Error bounds on the dipole moment μ_z of OCl₂

OCl₂ lies in the yz plane, with z pointing from O along the bisector of its two equal bonds. It has O–Cl = 1.73 Å and ∠ClOCl = 113°. Ĥ is the Coulomb Hamiltonian of 20 electrons (22 more are frozen) in 12 orbitals: 6a₁² 5b₂² 7a₁² 2b₁² 6b₂² 8a₁² 2a₂² 9a₁² 7b₂² 3b₁² of Hartree–Fock (RHF) in cc-pVDZ, and the 2 virtual combinations closest to the STO-3G space. Its rounded integrals define a finite-basis problem, not the continuum one. Energies are in mEh, with totals counted from E(RHF) = −993.712 Eh. The Fock levels are 6a₁ −1435 (71% on O), 5b₂ −1132 (91% on Cl), 7a₁ −1029 (78% on Cl), 2b₁ −664 (71% on O), 6b₂ −658 (58% on Cl), 8a₁ −639 (51% on O), 2a₂ −503 (100% on Cl), 9a₁ −486 (81% on Cl), 7b₂ −481 (99% on Cl), 3b₁ −451 (71% on Cl), 10a₁ 102 (62% on Cl) and 8b₂ 216 (52% on Cl). Percentages are uncertified weights of orbitals on sets of like atoms and, below, of vectors in excitations i → a of the RHF determinant (only the largest are listed).

ψ is the lowest of 480 ¹A₁ states (in C₂v), and A is the dipole moment μ_z, Σqz over all charges q, about the centre of nuclear charge (in D). Operators are projected on these states. Atomic orbitals are the valence STO-3G functions, projected on the active orbitals and Löwdin-orthogonalized. Enclose ⟨A⟩ in ψ from the means E, a and standard deviations σ, Δ of Ĥ, A in trial states φ: Ritz vectors in the Hartree–Fock determinant's Krylov spaces. A sharp floor under the second level may be used. Bounds are rounded outwards. Widths are taken from the printed bounds; other table entries, intermediate steps and diagnostics use unrounded values.

As an exception, ratios quoted in the text come from the printed numbers. Bounds on sin θ are rounded up, and the worst-case cos θ down.

The one-electron matrix of A has the rounded eigenvalues −3.35, −3.21, −1.05, −0.98, −0.85, −0.75, 1.38, 1.47, 2.17, 3.64, 3.7, 5.38, and the frozen electrons add −10.05. Filling the unrounded ones from either end with 10 pairs gives A₋ = −13.1 ≤ A ≤ A₊ = 18.2. Shell by shell, RHF gives −10.046 (frozen electrons) + 2×2.516 (6a₁) − 2×0.249 (5b₂) − 2×0.220 (7a₁) + 2×2.478 (2b₁) + 2×0.630 (6b₂) + 2×1.973 (8a₁) − 2×0.855 (2a₂) − 2×0.291 (9a₁) − 2×0.610 (7b₂) + 2×0.187 (3b₁) ≈ 1.07. The determinant's Δ² = 2×2.09² (6b₂ → 8b₂) + 2×1.95² (8a₁ → 10a₁) + 2×0.615² (9a₁ → 10a₁) + 2×0.612² (7b₂ → 8b₂) + … ≈ 4.24², and its σ² = 339² is 21% 6b₂ 8a₁ → 10a₁ 8b₂, 15% 6b₂² → 8b₂² and 6.5% 6a₁ 6b₂ → 10a₁ 8b₂. The second ¹A₁ level (71% 9a₁ → 10a₁), rounded down, is β = 151. A verified Cholesky factorization of Ĥ − β plus a rank-one term proves that only ψ lies below it (this step needs the whole matrix, and is not timed below).

Write ψ = φ cos θ + χ sin θ, with χ ⊥ φ. Any admixture of levels above β adds to the spread of φ's energy, so (Temple, Eckart) tan θ ≤ σ/(β − E), which for Krylov 2 is 134.9/(151 + 70.8): at worst, sin θ = 0.520 and cos θ = 0.8541. If B ⪰ 0 has mean b in φ, Cauchy–Schwarz gives ⟨B⟩ ≥ ⟨ψ|B|φ⟩²/b ≥ (b cos θ − Δ sin θ)²/b for a positive bracket (Weinhold). Here a = 1.03 and Δ = 3.620. For B = A + 13.1 the bracket is 14.13×0.8541 − 3.620×0.520 = 10.19, so ⟨A⟩ ≥ −13.1 + 10.19²/14.13 ≈ −5.8. For B = 18.2 − A the bracket is 17.17×0.8541 − 3.620×0.520 = 12.78, so ⟨A⟩ ≤ 18.2 − 12.78²/17.17 ≈ 8.7.

The same steps for each trial state, with the milliseconds taken to find it, give:
φ | dimension | ms | E | σ | a | Δ | sin θ ≤ | lower | upper
RHF | 1 | <0.1 | 0.0 | 339 | 1.07 | 4.24 | 0.914 | −12.9 | 17.7
Krylov 2 | 2 | 0.7 | −70.8 | 135 | 1.03 | 3.62 | 0.520 | −5.8 | 8.7
Krylov 4 | 4 | 1 | −83.5 | 36.5 | 0.99 | 3.41 | 0.154 | −0.4 | 2.5
Krylov 6 | 6 | 1 | −84.4 | 12.8 | 0.97 | 3.46 | 0.0542 | 0.55 | 1.40
Krylov 8 | 8 | 2 | −84.5 | 6.18 | 0.93 | 3.48 | 0.0263 | 0.74 | 1.13
Krylov 12 | 12 | 3 | −84.6 | 0.961 | 0.924 | 3.47 | 0.00408 | 0.895 | 0.954
Krylov 16 | 16 | 3 | −84.6 | 0.166 | 0.9261 | 3.47 | 0.000706 | 0.9212 | 0.9311
Krylov 24 | 24 | 5 | −84.6 | 0.00247 | 0.92615 | 3.47 | 1.05×10⁻⁵ | 0.92607 | 0.92623

The RHF value, 1.071644, is first excluded by Krylov 12, and Krylov 24 proves that correlation in this space lowers ⟨A⟩ by 0.14541 to 0.14558 D. ⟨A⟩ is positive, as Krylov 6 is the first to prove. The width at Krylov 24 is 0.11% of 0.146, the distance from RHF's 1.072 to the uncertified true 0.926.

Diagonalization (uncertified) gives E₀ = −84.57 and ⟨A⟩ = 0.926145, and locates the slack. For some of the trial states, the table compares the bound on sin θ that an exact E₀ would allow with the true value, and then shows what the error χ is made of and how much it changes ⟨A⟩:
φ | E − E₀ | Eckart's √((E − E₀)/(β − E₀)) | true sin θ | χ | unsigned cosine of χ and (A − a)φ | linear term, sin 2θ ⟨χ, Aφ⟩ | ⟨A⟩ − a
Krylov 2 | 14 | 0.25 | 0.13 | 73% doubles | 0.10 | −0.093 | −0.11
Krylov 4 | 1.1 | 0.070 | 0.045 | 57% singles | 0.22 | −0.066 | −0.068
Krylov 6 | 0.19 | 0.029 | 0.021 | 77% singles | 0.27 | −0.040 | −0.041
Krylov 8 | 0.031 | 0.012 | 0.0082 | 73% singles | 0.12 | −0.0067 | −0.0067
Krylov 12 | 0.00097 | 0.0021 | 0.0016 | 69% singles | 0.15 | 0.0017 | 0.0017

At Krylov 4, the bound on sin θ is 3.4 times the truth: it allows for an error only 236 above E₀, while the root-mean-square excitation is 819.

With Krylov 24's sin θ ≤ 1.05×10⁻⁵, other observables are bounded too:
observable | range | RHF | a | Δ | lower | upper
mean square charge of O, (n − 6)², where n counts the electrons in its valence atomic orbitals | [0, 4] | 1.05 | 0.649225 | 0.900 | 0.649205 | 0.649244
spatial extent, Σr² over the 20 active electrons, about the centre of nuclear charge (in a₀²) | [146.1, 198.1] | 179.9144 | 179.83672 | 7.57 | 179.83656 | 179.83689

Varying O–Cl, with new orbitals, Krylov 24 gives:
O–Cl | β − E | σ | sin θ ≤ | range | a | Δ | lower | upper
1.50 Å | 368 | 0.000205 | 5.58×10⁻⁷ | [−12.7, 16.1] | 0.7042953 | 3.14 | 0.7042918 | 0.7042989
1.73 Å | 236 | 0.00247 | 1.05×10⁻⁵ | [−13.1, 18.2] | 0.92615 | 3.47 | 0.92607 | 0.92623
2.00 Å | 131 | 0.0298 | 0.000227 | [−14, 20.1] | 0.6964 | 3.66 | 0.6947 | 0.6981
2.30 Å | 64 | 0.0969 | 0.00151 | [−15.3, 21.9] | 0.413 | 3.56 | 0.402 | 0.424
2.80 Å | 20 | 0.857 | 0.0437 | [−17.9, 24.6] | 0.17 | 3.06 | −0.13 | 0.49

So ⟨A⟩ is higher at 1.73 Å than at any other value shown.